A sum of squares for six Majorana fermions with eight couplings

The γᵢ are Hermitian, with γᵢγⱼ + γⱼγᵢ = 2δᵢⱼ, and act on 8 states, of both fermion parities. A string is a Hermitian product such as iγ₁γ₂, and squares to 1. Enclose the lowest eigenvalue E₀ of
  (a) H = 2iγ₂γ₆ + iγ₃γ₄ − 2iγ₄γ₅ + 2γ₁γ₂γ₃γ₅ − 2γ₁γ₂γ₄γ₆ + 2γ₁γ₂γ₅γ₆ − 2γ₂γ₃γ₄γ₅ − 2γ₃γ₄γ₅γ₆
  (b) H = iγ₂γ₆ + iγ₃γ₄ − iγ₄γ₅ − γ₁γ₂γ₃γ₅ − γ₁γ₂γ₄γ₆ + γ₁γ₂γ₅γ₆ + γ₂γ₃γ₄γ₅ + γ₃γ₄γ₅γ₆

Bounds are rounded outwards (lower ones down, upper ones up). Unless stated otherwise, percentages come from the rounded numbers as printed.

(a) Giving each term its own lowest eigenvalue, E₀ ≥ −15. The aim is to write the energy as a constant plus squares A†A, whose means cannot be negative. Take
  A₁ = 4 − 6γ₂γ₃γ₄γ₅ + 2γ₁γ₄ − 3γ₂γ₆ + 4iγ₃γ₄γ₅γ₆
    A₁†A₁ = 81 − 48γ₂γ₃γ₄γ₅ + 48iγ₂γ₆ − 36γ₃γ₄γ₅γ₆ + 24γ₁γ₂γ₃γ₅ − 12γ₁γ₂γ₄γ₆
  A₂ = 3 − 9γ₁γ₂γ₄γ₆ − 2γ₃γ₄γ₅γ₆ − 4γ₄γ₅ + 2iγ₁γ₂γ₃γ₆ + 4iγ₁γ₂γ₅γ₆
    A₂†A₂ = 130 − 54γ₁γ₂γ₄γ₆ − 12γ₃γ₄γ₅γ₆ − 72iγ₄γ₅ + 72γ₁γ₂γ₅γ₆ + 36γ₁γ₂γ₃γ₅ + 36iγ₃γ₄ + 16iγ₁γ₂γ₃γ₄γ₅γ₆
Let W = 3A₁†A₁ + 2A₂†A₂, and compare it with the energy term by term:
operator | coefficient in W | in 72H
iγ₂γ₆ | 3·48 = 144 | 144
iγ₃γ₄ | 2·36 = 72 | 72
iγ₄γ₅ | 2·(−72) = −144 | −144
γ₁γ₂γ₃γ₅ | 3·24 + 2·36 = 144 | 144
γ₁γ₂γ₄γ₆ | 3·(−12) + 2·(−54) = −144 | −144
γ₁γ₂γ₅γ₆ | 2·72 = 144 | 144
γ₂γ₃γ₄γ₅ | 3·(−48) = −144 | −144
γ₃γ₄γ₅γ₆ | 3·(−36) + 2·(−12) = −132 | −144
iγ₁γ₂γ₃γ₄γ₅γ₆ | 2·16 = 32 | 0
1 | 3·81 + 2·130 = 503 | 0
So 72H = W − 503 − 12γ₃γ₄γ₅γ₆ − 32iγ₁γ₂γ₃γ₄γ₅γ₆. As ⟨W⟩ ≥ 0 and no string's mean exceeds 1 in size, E₀ ≥ (−503 − 12 − 32)/72 = −547/72 ≥ −7.5973.

For an upper bound, start from the state with iγ₃γ₄ = −1, iγ₂γ₅ = iγ₁γ₆ = 1. With c = cos θ and s = sin θ, U = exp(iθG/2) has U†PU = cP + i·sPG if P anticommutes with G. Apply U in turn for
  G = iγ₂γ₆, c₁ = 21/29, s₁ = −20/29
  G = iγ₃γ₅, c₂ = 4/5, s₂ = 3/5
  G = γ₃γ₄γ₅γ₆, c₃ = 21/29, s₃ = −20/29
Only products of the fixed strings have nonzero means in the starting state, so ⟨iγ₂γ₆⟩ = c₁s₃ = −420/841, ⟨iγ₃γ₄⟩ = ⟨γ₁γ₂γ₅γ₆⟩ = −c₂ = −4/5, ⟨iγ₄γ₅⟩ = s₂ = 3/5, ⟨γ₁γ₂γ₃γ₅⟩ = ⟨γ₁γ₂γ₄γ₆⟩ = 0, ⟨γ₂γ₃γ₄γ₅⟩ = c₁c₃ = 441/841, ⟨γ₃γ₄γ₅γ₆⟩ = −s₁ = 20/29. This gives ⟨H⟩ = 2·(−420/841) − 4/5 − 2·(3/5) + 2·(−4/5) − 2·(441/841) − 2·(20/29) ≤ −7.0268.

Hence −7.5973 ≤ E₀ ≤ −7.0268, a gap of 8.1% of the trial energy's depth below the spectrum's mean (at 0). Numerically (uncertified) E₀ ≈ −7.3956, so the upper bound has 65% of the slack. Of the unrounded lower bound's slack in the ground state, in shares rounded to add up, the squares in turn hold 20%, 29%, and the leftover terms 51%.

(b) Term by term, E₀ ≥ −8. Take
  A₁ = 4 − 10γ₁γ₂γ₄γ₆ + 4γ₃γ₄γ₅γ₆ − 4γ₄γ₅ − iγ₁γ₂γ₃γ₄ + 4iγ₁γ₂γ₃γ₆ + 4iγ₁γ₂γ₅γ₆
    A₁†A₁ = 181 − 80γ₁γ₂γ₄γ₆ + 40γ₃γ₄γ₅γ₆ − 80iγ₄γ₅ + 80γ₁γ₂γ₅γ₆ − 80γ₁γ₂γ₃γ₅ + 20iγ₃γ₆ + 80iγ₃γ₄ + 32iγ₁γ₂γ₃γ₄γ₅γ₆
  A₂ = 4γ₂ + (−2 + 3i)γ₆ − γ₃ + 3γ₃γ₄γ₅
    A₂†A₂ = 39 + 24iγ₂γ₆ + 24γ₂γ₃γ₄γ₅ − 6iγ₃γ₆ + 12γ₃γ₄γ₅γ₆
Let W = 3A₁†A₁ + 10A₂†A₂:
operator | in W | in 240H
iγ₂γ₆ | 10·24 = 240 | 240
iγ₃γ₄ | 3·80 = 240 | 240
iγ₄γ₅ | 3·(−80) = −240 | −240
γ₁γ₂γ₃γ₅ | 3·(−80) = −240 | −240
γ₁γ₂γ₄γ₆ | 3·(−80) = −240 | −240
γ₁γ₂γ₅γ₆ | 3·80 = 240 | 240
γ₂γ₃γ₄γ₅ | 10·24 = 240 | 240
γ₃γ₄γ₅γ₆ | 3·40 + 10·12 = 240 | 240
iγ₃γ₆ | 3·20 + 10·(−6) = 0 | 0
iγ₁γ₂γ₃γ₄γ₅γ₆ | 3·32 = 96 | 0
1 | 3·181 + 10·39 = 933 | 0
So 240H = W − 933 − 96iγ₁γ₂γ₃γ₄γ₅γ₆. Thus E₀ ≥ (−933 − 96)/240 = −4.2875.

For an upper bound, start from the state with iγ₃γ₄ = iγ₂γ₆ = −1, iγ₁γ₅ = 1. Apply U in turn for
  G = γ₃γ₄γ₅γ₆, c₁ = 21/29, s₁ = −20/29
  G = γ₂γ₃γ₄γ₅, c₂ = 21/29, s₂ = 20/29
  G = iγ₃γ₅, c₃ = 15/17, s₃ = 8/17
  G = iγ₄γ₅, c₄ = 24/25, s₄ = 7/25
Then ⟨iγ₂γ₆⟩ = −c₁c₂ = −441/841, ⟨iγ₃γ₄⟩ = ⟨γ₁γ₂γ₅γ₆⟩ = −c₃c₄ = −72/85, ⟨iγ₄γ₅⟩ = s₃ = 8/17, ⟨γ₁γ₂γ₃γ₅⟩ = −c₁s₂c₃s₄ = −1764/14297, ⟨γ₁γ₂γ₄γ₆⟩ = c₃s₄ = 21/85, ⟨γ₂γ₃γ₄γ₅⟩ = s₁ = −20/29, ⟨γ₃γ₄γ₅γ₆⟩ = −c₁s₂ = −420/841. This gives ⟨H⟩ = −441/841 − 72/85 − 8/17 + 1764/14297 − 21/85 − 72/85 − 20/29 − 420/841 ≤ −4.0018.

Hence −4.2875 ≤ E₀ ≤ −4.0018, a gap of 7.1% of the trial energy's depth below the spectrum's mean (at 0). Numerically E₀ ≈ −4.1069, so the lower bound has 63% of the slack. The squares hold 37%, 63%, and the leftover terms 0%.